A two-electron InN quantum dot in a magnetic field

Two electrons move in a continuous plane with ħω₀ = 0.5 meV of parabolic confinement and a perpendicular field of 0.5 T. InN is modelled by one band with m* = 0.07, dielectric constant 15 and |g*| = 1.7, taking 1 hartree = 27211.4 meV and μ_B = 0.057884 meV/T as exact. Is the ground state a singlet or a triplet?

Bounds on ε, on energies and on the fields at which levels change order are rounded outwards (lower ones down, upper ones up). Percentages come from the printed bounds.

In meV, ½ħω_c = 0.057884 × 0.5/0.07 = 0.4134571, ħω = √(0.5² + 0.4134571²) = 0.6488041, and the effective hartree is 27211.4 × 0.07/15² = 8.465769. So the relative motion is p² + r²/4 + λ/r with λ = √(8.465769/0.6488041) = 3.612238. If λ/r raises its lowest level of angular momentum m by ε, the energy is 0.6488041(2 + m + ε) − 0.4134571m, less 1.7 × 0.057884 × 0.5 = 0.0492014 for the triplets of odd m. Only m ≥ 0 can win.

In the free state, Bazley gives ε ≥ min(λ/⟨r⟩, 2), and first order ε ≤ λ⟨r⟩/(2m + 1). The tangent 1/r ≥ 3/2a − r²/2a³ leaves an oscillator.
m | ⟨r⟩ | Bazley | a | tangent | first order
0 | √(π/2) | 2.000 | 2.1 | 2.5802 + 1(√0.2199 − 1), so 2.049 | 4.528
1 | (3/2)√(π/2) | 1.921 | 2.4 | 2.2576 + 2(√0.4774 − 1), so 1.639 | 2.264
2 | (15/8)√(π/2) | 1.537 | 2.7 | 2.0068 + 3(√0.6330 − 1), so 1.393 | 1.698

Now let f be that state times n powers of r. Rayleigh–Ritz gives upper bounds, and the inner projection λ/r ≥ λ|g⟩⟨g|r|g⟩⁻¹⟨g|, on the functions g = (free Hamiltonian − energy)f, gives lower ones.
m | at λ = 0 | simple bounds | n = 8
0 | 1.298 | [2.627, 4.236] | [3.01598, 3.01599]
1 | 1.484 | [2.730, 2.953] | [2.74211, 2.74212]
2 | 1.768 | [2.765, 2.870] | [2.78795, 2.78796]
The tangent at a = 3 puts m = 3 above 2.752 even with the Zeeman term, and rises by about 0.14 for each further m. So the ground state is the m = 1 triplet, with the m = 2 singlet 0.04583 to 0.04585 meV higher. Of the listed m, the simple bounds would leave m = 0, 1 and 2 open.

The first five m have these energies at other fields, where a higher m may lie lower.
B (T) | ħω | λ | m = 0 | m = 1 | m = 2 | m = 3 | m = 4
0 | √(0.25 + 0²) = 0.5000 | 4.115 | [2.452, 2.453] | [2.585, 2.586] | [2.886, 2.887] | [3.263, 3.264] | [3.679, 3.680]
0.125 | √(0.25 + 0.1034²) = 0.5106 | 4.072 | [2.493, 2.494] | [2.514, 2.515] | [2.732, 2.733] | [3.002, 3.003] | [3.336, 3.337]
0.25 | √(0.25 + 0.20673²) = 0.54105 | 3.956 | [2.610, 2.611] | [2.527, 2.528] | [2.675, 2.676] | [2.856, 2.857] | [3.126, 3.127]
0.75 | √(0.25 + 0.6202²) = 0.7966 | 3.260 | [3.553, 3.554] | [3.107, 3.108] | [3.083, 3.084] | [3.022, 3.023] | [3.162, 3.163]
1 | √(0.25 + 0.8269²) = 0.9663 | 2.960 | [4.151, 4.152] | [3.545, 3.546] | [3.471, 3.472] | [3.329, 3.330] | [3.444, 3.445]
1.5 | √(0.25 + 1.240²) = 1.337 | 2.516 | [5.402, 5.403] | [4.505, 4.506] | [4.364, 4.365] | [4.091, 4.092] | [4.189, 4.190]

These selected pairs of levels provably change order:
m | n | between (T) | width/upper end | time
0 and 1 | 2 | not resolved | – | –
0 and 1 | 3 | 0.1484 and 0.1516 | 2.1% | 0.19 s
0 and 1 | 4 | 0.14999 and 0.15000 | 0.0067% | 0.17 s
1 and 3 | 8 | 0.61725 and 0.61726 | 0.0016% | 0.26 s
1 and 2 | 8 | 0.65355 and 0.65356 | 0.0015% | 0.28 s